Heat-bath dynamics of the paths of a 3-state Markov chain

A doubly infinite sequence of the letters a, b, c is a stationary Markov chain, whose transition matrix is [[3,1,0], [2,0,2], [1,2,1]]/4. At rate 1 each site is redrawn given all the others. Bound the generator's gap Δ in equilibrium.

All bounds are rounded outwards (lower ones down, upper ones up). The percentage width comes from the printed bounds, as does the percentage after “at least”, which is rounded down.

Minus the generator is H = Σhᵢ, with projectors hᵢ = 1 − (conditional average over site i). In each context, with a dot for that site, the odds of a:b:c are
9:2:0 in a·a
3:0:1 in b·a
1:0:2 in b·b c·b
3:4:1 in c·a
0:4:1 in c·c
Elsewhere its value is forced.
The moves connect all fillings of 4 or more sites, so only constants are invariant.

Path coupling gives Δ ≥ κ if a one-site difference between two copies always heals faster, by κ, than it spreads. The same update rule extends to forbidden configurations, so the copies may pass through those. The difference heals at rate 1, and spreads at the total variation by which it shifts a neighbour's law. When the site beyond is a, b, c, that is:
difference | left | right | worst total
a/b | 2/11, 5/12, 13/24 | 1/4, 2/3, 1 | 37/24
a/c | 9/11, 3/4, 3/8 | 39/88, 2/3, 1/5 | 49/33
b/c | 1, 1/3, 4/5 | 1/2, 0, 4/5 | 9/5
So κ = 1 − 9/5 = −4/5, which fails.

On 2 free sites (in parentheses) between fixed ones, the slowest blocks of H are
a(aa,ba,bc)b: [[6,−6,0], [−27,49,−22], [0,−11,11]]/33, characteristic polynomial x(11x² − 22x + 5), eigenvalues 0, (11 − √66)/11, (11 + √66)/11
b(aa,ca,cc)b: [[3,−3,0], [−9,17,−8], [0,−4,4]]/12, characteristic polynomial x(2x² − 4x + 1), eigenvalues 0, (2 − √2)/2, (2 + √2)/2
c(aa,ab,ba,bc,ca,cb,cc)a: [[1065,−240,−660,0,−165,0,0], [−1080,1960,0,0,0,−880,0], [−495,0,990,−330,−165,0,0], [0,0,−990,1254,0,0,−264], [−495,0,−660,0,1980,−660,−165], [0,−440,0,0,−495,1100,−165], [0,0,0,−1056,−495,−660,2211]]/1320, characteristic polynomial x(x − 2)²(10560x⁴ − 42240x³ + 59689x² − 34898x + 7105), eigenvalues 0, 0.478, 0.726, 1.27, 1.52, …
c(ab,bc,cb,cc)c: [[10,0,−10,0], [0,3,0,−3], [−5,0,8,−3], [0,−12,−12,24]]/15, characteristic polynomial x(x − 1)(75x² − 150x + 22), eigenvalues 0, (15 − √159)/15, 1, (15 + √159)/15

A short certificate, checked exactly, is M = 0.23{h₁,h₂} + 0.4{h₂,h₃} + 0.3{h₃,h₄} + 0.07{h₄,h₅} + 0.4{h₁,h₃} + 0.4{h₂,h₄} + 0.2{h₃,h₅} + 0.7{h₁,h₄} + 0.3{h₂,h₅} + {h₁,h₅} + ΣᵢΣ_P aᵢ(P) Pᵢ ≥ 0, where h = ΣP, with one projector P for each context:
context | a₁, a₂, a₃, a₄, a₅ | 1 − Σa
a·a | 0.15, 0.35, 0.3, 0.1, 0.03 | 0.07
b·a | 0.12, 0.31, 0.33, 0.15, 0.02 | 0.07
b·b | 0, 0.25, 0.38, 0.25, 0.05 | 0.07
c·a | 0.15, 0.32, 0.3, 0.15, 0.01 | 0.07
c·b | −0.02, 0.23, 0.38, 0.29, 0.05 | 0.07
c·c | 0.05, 0.28, 0.3, 0.25, 0.05 | 0.07
The anticommutators have total weight 1 at each distance up to 4, as in H², and farther terms commute and have products ≥ 0. So the translates of M add up to at most H² − 0.07H, and Δ ≥ 0.07.

The transfer matrix on a, b, c is [[3,1,0], [2,0,2], [1,2,1]]/4. From (x − 1)(16x² − 3) = 0 its top eigenvalue is 1, with left vector (8, 3, 2) and right (1, 1, 1). So P(aa) = 6/13, P(ab) = 2/13, P(ba) = 3/26, P(bc) = 3/26, P(ca) = 1/26, P(cb) = 1/13, P(cc) = 1/26.

Upper bounds. A test function Σₓe^(ikx)uₓ gives Δ ≤ f/S, its Dirichlet form over its variance, per site. Below, [w] is 1 where the string w occurs and 0 elsewhere. For u = [b] − [c] at k = π, f sums probability × rate × |change|² over one direction of each move that contributes: (c→a)b 1/13 × 1/3 × 1; a(b→a)a 1/13 × 9/11 × 1; b(c→a)a 3/104 × 3/4 × 1; c(b→a)a 1/26 × 3/8 × 1; c(c→a)a 1/104 × 3/8 × 1; c(c→b)a 1/104 × 1/2 × 4; c(c→b)c 1/104 × 4/5 × 4. S is the Fourier sum of the covariances at all distances. The best few distinct bounds from each length of string, with k the best multiple of π/2 or π/3 for each u:
u | mean | covariance at distance 0, 1, … | k | S | f | Δ ≤
[a] | 8/13 | 40/169, 14/169, 15/338 | 0 | 1208/2197 | 0.1282 | 0.234
[b] | 3/13 | 30/169, −9/169, 45/1352 | π | 66/169 | 257/2860 | 0.231
[a] − [c] | 6/13 | 94/169, 42/169, 141/1352 | 0 | 3130/2197 | 0.293 | 0.206
[b] − [c] | 1/13 | 64/169, −27/169, 12/169 | π | 160/169 | 0.178 | 0.189
[aa] | 6/13 | 42/169, 45/338, 63/1352 | 0 | 1518/2197 | 2667/9152 | 0.422
[bc] | 3/26 | 69/676, −9/676, 21/1352 | π | 9/52 | 101/2080 | 101/360
[aab] | 3/26 | 69/676, −9/676, −9/676 | π | 69/676 | 0.0493 | 0.483
[abc] | 1/13 | 12/169, −1/169, −1/169 | π | 1/13 | 17/624 | 17/48
Optimizing u on 2, 3, 4, 5, 6 sites (4, 9, 20, 45, 101 parameters, 0.06 s) gives Δ ≤ 0.146, 0.1210, 0.1174, 0.1165, 0.1162 at k = π.

Lower bounds. Let εₘ be the least nonzero level of m consecutive terms with the worst fixed boundary. Terms more than 1 apart commute, so their products are ≥ 0, and ‖h‖ ≤ 1. Squaring the block and adding its translates, as Knabe did, then gives Δ ≥ (mεₘ − 1)/(m − 1), which no length below makes positive. More flexibly, a semidefinite program makes Σᵢⱼhᵢhⱼ/(m − |i − j|) − γΣhᵢ/m + Y⊗1 − 1⊗Y ≥ 0 on the block, where Y acts on the excited states of m − 1 terms, within each class of strings that they connect. Over all translates Y cancels and only distant products are missing, so H² ≥ γH and Δ ≥ γ.
m | largest matrix | εₘ ≥ | that boundary | unknowns in Y | γ | seconds
2 | 7 | 0.1593 | c…c | 8 | fails (≈ −0.65) | 0.02
3 | 16 | 0.0754 | b…c | 62 | 0.0186 | 0.04
4 | 36 | 0.0174 | a…c | 366 | 0.0974 | 0.1
5 | 81 | 0.0211 | a…c | 1983 | 0.1127 | 2
6 | 182 | 0.0247 | a…c | – | not run | 0.04
7 | 409 | 0.0256 | a…c | – | not run | 0.2

What mattered at m = 5. Each version of that inequality is limited by a worst block state (uncertified), whose products at distance 0, 1, … add up to about the best γ, in units of its energy. With Y = 0 it has 1, 12, 27, 40, 20% of its energy on successive terms, whereas Y forces equal shares.
version | % of its energy in the leading contexts | products by distance | γ
Y = 0 | c·c: 51, c·b: 20, b·a: 18, a·a: 6, the rest: 5 | 1.000, −1.253, 0.042, 0.002, 0.0003 | none
no products beyond distance 1 | c·c: 22, a·a: 21, c·a: 20, b·a: 19, the rest: 18 | 1.0000, −0.9628 | 0.0371
full | a·a: 32, b·a: 27, b·b: 12, c·a: 12, the rest: 17 | 1.000, −0.926, 0.031, 0.006, 0.002 | 0.1127

So 0.1127 ≤ Δ ≤ 0.1162, a width of 3.0% of the upper bound. The level ε₇ ≤ 0.0257, with ≈0, <1, 2, 11, 25, 41, 21% of its energy on successive terms, lies at least 77% below Δ: the ends put it inside the bulk gap.